The transverse-field Ising model on a polyhedron of 12 triangles and 8 quadrilaterals, at Γ = 1

With Pauli matrices on 16 sites, H = C − Γ Σ Xᵢ and C = Σ J ZᵢZⱼ over 34 bonds:
J = 1 on the path 1–2–…–16, 1–3, 1–7, 2–4, 2–8, 3–6, 5–8, 5–12, 6–12, 6–13, 6–16, 7–16, 8–12, 8–16, 9–12, 9–16, 10–15, 11–14, 11–15, 13–16
Bound the lowest energy E₀.

Bounds are rounded outwards (lower ones down, upper ones up), and the values g(b) are rounded down before they are summed. Errors come from the printed bounds.

C is least, −22, in 4 configurations, such as {2,3,5,7,9,11,13,15} down, which frustrates 2–3, 6–12, 6–16, 8–12, 8–16, 11–15. So −22 − 16×1 = −38 ≤ E₀ ≤ −22. Give each site half of its bonds' energy, of size at most ½Σ|J|. Xᵢ anticommutes with that, so E₀ ≥ −4×√(1² + 1.5²) − 8×√(1² + 2²) − 4×√(1² + 3²) ≥ −37.749. That ignores frustration. Sharing out only 0.4C, and bounding the rest by C's minimum, E₀ ≥ −0.6×22 − 4×√(1² + 0.6²) − 8×√(1² + 0.8²) − 4×√(1² + 1.2²) ≥ −34.358.

No off-diagonal element is positive, so E₀ ≥ min Hψ/ψ over configurations, for any ψ > 0 (Barta). Take ψ = r^(C/2) with r = 0.735. If flipping site i raises C by 2bᵢ, then Hψ/ψ = Σ g(bᵢ) with g(b) = −b/2 − 0.735ᵇ, which is at least −3.158 at b = 6, −2.292 at 4, −1.898 at 3, −1.541 at 2, −1.235 at 1, −1 at 0, −0.861 at −1, −0.852 at −2, −1.019 at −3, −1.427 at −4, −3.343 at −6. The worst configuration at 8 of the 26 values of C:
C | configurations | down spins of the worst | Hψ/ψ
−22 | 4 | {2,3,5,7,9,11,13,15} | 4g(4) + 4g(3) + 8g(2) ≥ −29.088
−18 | 40 | {2,3,5,7,9,11,13} | 5g(4) + 2g(3) + 5g(2) + 2g(1) + g(0) + g(−2) ≥ −27.283
−16 | 104 | {1,6,8,9,11,13,15} | 4g(4) + 3g(3) + 5g(2) + 3g(0) + g(−3) ≥ −26.586
−4 | 7760 | {1,4,8,10,12} | 2g(4) + 3g(3) + 3g(2) + 3g(0) + 2g(−2) + g(−3) + 2g(−4) ≥ −23.478
6 | 4740 | {2,3,5,7} | 2g(4) + 2g(3) + 2g(2) + 2g(0) + 2g(−3) + 6g(−4) ≥ −24.062
14 | 572 | {1,4,11} | g(4) + 2g(3) + 2g(0) + 2g(−1) + 3g(−2) + 3g(−4) + 3g(−6) ≥ −26.676
22 | 40 | {1,4} | 2g(3) + 2g(0) + 2g(−2) + 2g(−3) + 4g(−4) + 4g(−6) ≥ −28.618
34 | 2 | {} | 4g(−3) + 8g(−4) + 4g(−6) ≥ −28.864
The other 18 values of C give at least −28.372, so Barta's bound is E₀ ≥ −29.088.

The eigenvector certifies −25.25951 ≤ E₀ ≤ −25.25950. It has mean X ≈ 0.42, and weight ≈ 0.46 on the 4 minima of C. Optimized Barta and Rayleigh bounds, with sizes counted after symmetry, and errors from that upper end relative to the 3.2595 that it gains below −22:
  log ψ ∝ C (1 parameter): −29.065 (117%) and −24.488 (24%)
  a weight per bond (7 parameters, 0.2 s): −27.255 (61%) and −24.788 (14%)
  + ZᵢZⱼ at distance 2 (18 parameters, 0.4 s): −25.812 (17%) and −25.139 (3.7%)
  + all ZᵢZⱼ (26 parameters, 0.2 s): −25.690 (13%) and −25.162 (3.0%)
  + any function of each bᵢ (35 parameters, 1 s): −25.473 (6.6%) and −25.216 (1.3%)
Minimizing ⟨H⟩ subject only to ⟨O†O⟩ ≥ 0 needs no enumeration. It gives −26.426 (36%; 82 moments) with O spanned by 1 and single Paulis, −26.229 (30%; 220 moments) with bond ZZ too and −25.346 (2.7%; 1739 moments, 6 s) with all bond strings.

The two simple lower bounds at other fields, each retuned, with wC shared out among the sites and the rest bounded by C's minimum:
Γ | w | anticommutation ≥ | r | Barta ≥ | E₀ ≤
0.25 | 0.1 | −25.09 | 0.572 | −22.95 | −22.19
3 | 1 | −59.24 | 0.868 | −54.75 | −50.61
10 | 1 | −163.80 | 0.9533 | −162.40 | −160.81